A copper complex with 15 nuclei, in a field

An electron spin 1/2 has H = 90 Sᶻ + Σ A S·I (model values, MHz) with 1 × ⁶³Cu (I = 3/2, A = 20), 4 × ³¹P (I = 1/2, A = 12), 2 × ³⁵Cl (I = 3/2, A = 8) and 8 × ¹H (I = 1/2, A = 4). Bound the lowest energy E at M = Sᶻ + Σ Iᶻ = −8, 0 and 5.

Bounds are rounded outwards (lower ones down, upper ones up), and the pieces' minima and the coefficients in Hψ/ψ are rounded down. Gains and percentages come from the printed bounds.

A star of bonds has no sign problem, so by Perron–Frobenius each group's total spin K is maximal in the lowest state, K = (3/2, 2, 3, 4). Give each a piece A S·K + βSᶻ − μm, with m = Sᶻ + Kᶻ. These sum to H − μM if Σβ = 90 + 3μ, and then E ≥ μM + the sum of their minima. Their lower Breit–Rabi levels are −A/4 − μm − ½√(A²(K+½)² + 2Aβm + β²), or AK/2 ± β/2 − μm in the stretched states m = ±(K+½). With μ = 0, β = (43, 25, 15, 7) gives E ≥ −40.948 − 27.623 − 22.057 − 12.927 = −103.555 at every M.

Barta's bound is E ≥ min Hψ/ψ for any ψ > 0, with the off-diagonal elements made negative. View a group as 2K qubits with n up, and take ψ = Π zⁿ. To the diagonal energy, flip-flops add −Σ|A|z(2K − n)/2 with the electron up, and −Σ|A|n/(2z) with it down.

M = −8. The basis state Sᶻ = −1/2, Kᶻ = (3/2, −2, −3, −4) gives E ≤ −(90 + 20×3/2 − 12×2 − 8×3 − 4×4)/2 = −28. With μ = −5 the minima are:
  A = 20, β = 20, at m = 0: −5 − ½√(40² + 20²) ≥ −27.361
  A = 12, β = 19, at m = −3/2: −3 − 7.5 − ½√(30² − 684 + 19²) ≥ −22.511
  A = 8, β = 21, at m = −5/2: −2 − 12.5 − ½√(28² − 840 + 21²) ≥ −24.311
  A = 4, β = 15, at m = −7/2: −1 − 17.5 − ½√(18² − 420 + 15²) ≥ −24.179
So E ≥ −27.361 − 22.511 − 24.311 − 24.179 + 40 = −58.362. With z = (1.19, 0.483, 0.277, 0.122), Hψ/ψ is at least:
  electron up, Σn = 2: −57.892 + 21.9n₁ + 8.898n₂ + 5.108n₃ + 2.244n₄, least at (0, 0, 0, 2): −53.404
  electron down, Σn = 3: 2 − 18.404n₁ − 18.423n₂ − 18.441n₃ − 18.394n₄, least at (0, 0, 3, 0): −53.323
So E ≥ −53.404 by Barta. Diagonalizing 30 states certifies [−44.0174, −44.0173], with ⟨Kᶻ⟩ ≈ (−0.22, −1.23, −2.50, −3.85).

M = 0. The basis state Sᶻ = −1/2, Kᶻ = (3/2, 2, 1, −4) gives E ≤ −(90 + 20×3/2 + 12×2 + 8×1 − 4×4)/2 = −68. With μ = −2.7 the minima are:
  A = 20, β = 14, at m = 1: −5 + 2.7 − ½√(40² + 560 + 14²) ≥ −26.570
  A = 12, β = 18, at m = 1/2: −3 + 1.35 − ½√(30² + 216 + 18²) ≥ −20.624
  A = 8, β = 25.9, at m = 1/2: −2 + 1.35 − ½√(28² + 207.2 + 25.9²) ≥ −21.034
  A = 4, β = 24, at m = −7/2: −1 − 9.45 − ½√(18² − 672 + 24²) ≥ −18.000
So E ≥ −26.570 − 20.624 − 21.034 − 18.000 = −86.228. With z = (1.8, 1.8, 1.8, 1), Hψ/ψ is at least:
  electron up, Σn = 10: −158.4 + 28n₁ + 16.8n₂ + 11.2n₃ + 4n₄, least at (0, 0, 2, 8): −104
  electron down, Σn = 11: 2 − 15.556n₁ − 9.334n₂ − 6.223n₃ − 4n₄, least at (3, 4, 4, 0): −106.896
So E ≥ −106.896 by Barta. Diagonalizing 252 states certifies [−75.622, −75.621], with ⟨Kᶻ⟩ ≈ (1.16, 1.31, 1.00, −3.05).

M = 5. The basis state Sᶻ = −1/2, Kᶻ = (3/2, 2, 3, −1) gives E ≤ −(90 + 20×3/2 + 12×2 + 8×3 − 4×1)/2 = −82. With μ = −1.8 the minima are:
  A = 20, β = 26, at m = 1: −5 + 1.8 − ½√(40² + 1040 + 26²) ≥ −31.993
  A = 12, β = 14, at m = 3/2: −3 + 2.7 − ½√(30² + 504 + 14²) ≥ −20.300
  A = 8, β = 18.6, at m = 3/2: −2 + 2.7 − ½√(28² + 446.4 + 18.6²) ≥ −19.152
  A = 4, β = 26, at m = −1/2: −1 − 0.9 − ½√(18² − 104 + 26²) ≥ −16.867
So E ≥ −31.993 − 20.300 − 19.152 − 16.867 − 9 = −97.312. With z = (2.62, 3.85, 6.28, 13.6), Hψ/ψ is at least:
  electron up, Σn = 15: −541.32 + 36.2n₁ + 29.1n₂ + 29.12n₃ + 29.2n₄, least at (0, 4, 6, 5): −104.2
  electron down, Σn = 16: 2 − 13.817n₁ − 7.559n₂ − 4.637n₃ − 2.148n₄, least at (3, 4, 6, 3): −103.953
So E ≥ −104.2 by Barta. Diagonalizing 121 states certifies [−86.800, −86.799], with ⟨Kᶻ⟩ ≈ (1.39, 1.81, 2.56, −0.31).

Each bound's distance from the upper end of E's enclosure, relative to that end's gain below the basis state. The last two bounds optimize a log ψ that is quadratic in the n's:
M | gain | pieces | Barta | quadratic, lower | quadratic, upper
−8 | 16.0173 | 90% | 59% | −44.21 (1.2%) | −44.0157 (<0.01%)
0 | 7.621 | 139% | 410% | −77.18 (20%) | −75.575 (0.60%)
5 | 4.799 | 219% | 363% | −88.66 (39%) | −86.732 (1.4%)